Magnetization steps of spins 1/2 on a ring of 5 diamonds

All 15 sites have spin s = 1/2. H = Σ J Sᵢ·Sⱼ over 25 bonds:
J = 1 on the path 1–2–…–15, 1–3, 1–14, 1–15, 2–4, 4–6, 5–7, 7–9, 8–10, 10–12, 11–13, 13–15
Bound the lowest energy E(S) of each total spin. With M the total Sᶻ, which M are provably the ground state's in H − hM?

Bounds on E(S) are rounded outwards (lower ones down, upper ones up). Gaps, steps and percentages come from the printed numbers.

The polarized state has E(15/2) = 25×0.25 = 6.25. A magnon Σ uᵢS⁻ᵢ lowers this by ε if εuᵢ = Σⱼ J sⱼ(uᵢ − uⱼ). Here Σⱼ J sⱼ is 2 on {1,4,7,10,13} and 1.5 on {2,3,5,6,8,9,11,12,14,15}, which leads to ε(ε − 2)⁵(ε − 3)(ε⁴ − 6ε³ + (23/2)ε² − (15/2)ε + 5/4)² = 0. The largest ε is 3. Magnons are bosons whose hard cores and SᶻSᶻ repulsion (J > 0) only raise the energy, so E(15/2 − k) ≥ 6.25 − 3k, and ε is the saturation field. A mode with this ε has u = 2 on {1,4,7,10,13} and −1 on {2,3,5,6,8,9,11,12,14,15}.

For S = 7/2, split H − 3M into solvable pieces and their symmetry images, whose minima add up to a lower bound. S(A) sums the spins on the sites A, and a ⊗ b → c gives the sizes of two spins and of their sum. M′ is a piece's own M:
  −S₂·S₃ is least at 1/2 ⊗ 1/2 → 1: −0.25; likewise S₅·S₆, S₈·S₉, S₁₁·S₁₂ and S₁₄·S₁₅
  0.5 S(1,2,3)² − 1.5M′ is least at spin 1/2: 0.5×0.75 − 1.5×(1/2) = −0.375 [10 images]
Bonds in several pieces get their full J: 2×1 − 1 = 1 on 2–3 (and bonds equivalent by symmetry). The pieces' fields total 2×1.5 = 3 on every site. Subtract the squares' s(s+1) terms, 11.25. The sum is −5×0.25 − 10×0.375 − 11.25 = −16.25, so at M = S, E(S) ≥ −16.25 + 3S.

A moment bound minimizes ⟨H⟩ requiring only ⟨O†O⟩ ≥ 0 for spin polynomials O of a given degree (at degree 3, scalars and vectors on connected sites), and that S² acts as S(S+1) in the moments used. From degree 2 it also uses two facts about a sector's lowest state: ⟨[H, Sᵢ·Sⱼ×Sₖ]⟩ = 0, and ⟨[O, [H, O]]⟩ ≥ 0 for O = Σ c Sᵢ·Sⱼ. At S = 7/2 the sizes are 8 (<0.1 s), 126 (0.1 s) and 232 (0.2 s) moments. Certified bounds on E(S), with the pieces retuned for each S:
S | multiplets | magnons ≥ | pieces ≥ | degree 1 ≥ | degree 2 ≥ | degree 3 ≥ | trial ≤
13/2 | 14 | 3.250 | 3.250 | −5.251 | 3.245 | 3.249 | 3.250
11/2 | 90 | 0.250 | 0.250 | −7.851 | 0.315 | 0.367 | 0.399
9/2 | 350 | −2.750 | −2.750 | −10.051 | −2.292 | −2.187 | −2.141
7/2 | 910 | −5.750 | −5.750 | −11.237 | −4.430 | −4.310 | −4.257
5/2 | 1638 | −8.750 | −7.500 | −11.062 | −6.069 | −6.035 | −6.023
3/2 | 2002 | −11.750 | −7.500 | −10.678 | −6.259 | −6.109 | −6.020
1/2 | 1430 | −14.750 | −7.500 | −10.051 | −6.290 | −6.179 | −6.131

Relative to the spectrum's width, about 6.25 + 6.131 = 12.381, the worst gaps to the trial energies are 70% for magnons (at S = 1/2), 12% for pieces (at S = 7/2), 69% for degree 1 (at S = 13/2), 1.9% for degree 2 (at S = 3/2) and 0.72% for degree 3 (at S = 3/2).

M = S is lowest wherever its trial energy − hS is below the lower bound − hS′ of every other spin S′. That proves these steps below saturation:
  M = 1/2 between h = 0 and −6.109 + 6.131 = 0.022
  M = 5/2 between h = −6.023 + 6.109 = 0.086 and −4.31 + 6.023 = 1.713
  M = 7/2 between h = −4.257 + 6.035 = 1.778 and −2.187 + 4.257 = 2.07
  M = 9/2 between h = −2.141 + 4.31 = 2.169 and 0.367 + 2.141 = 2.508
  M = 11/2 between h = 0.399 + 2.187 = 2.586 and 3.25 − 0.399 = 2.851
  M = 13/2 between h = 3.25 − 0.367 = 2.883 and 6.25 − 3.25 = 3
The widest of these, at 1/3 of the full M, spans 54% of the saturation field. The table leaves M = 3/2 undecided.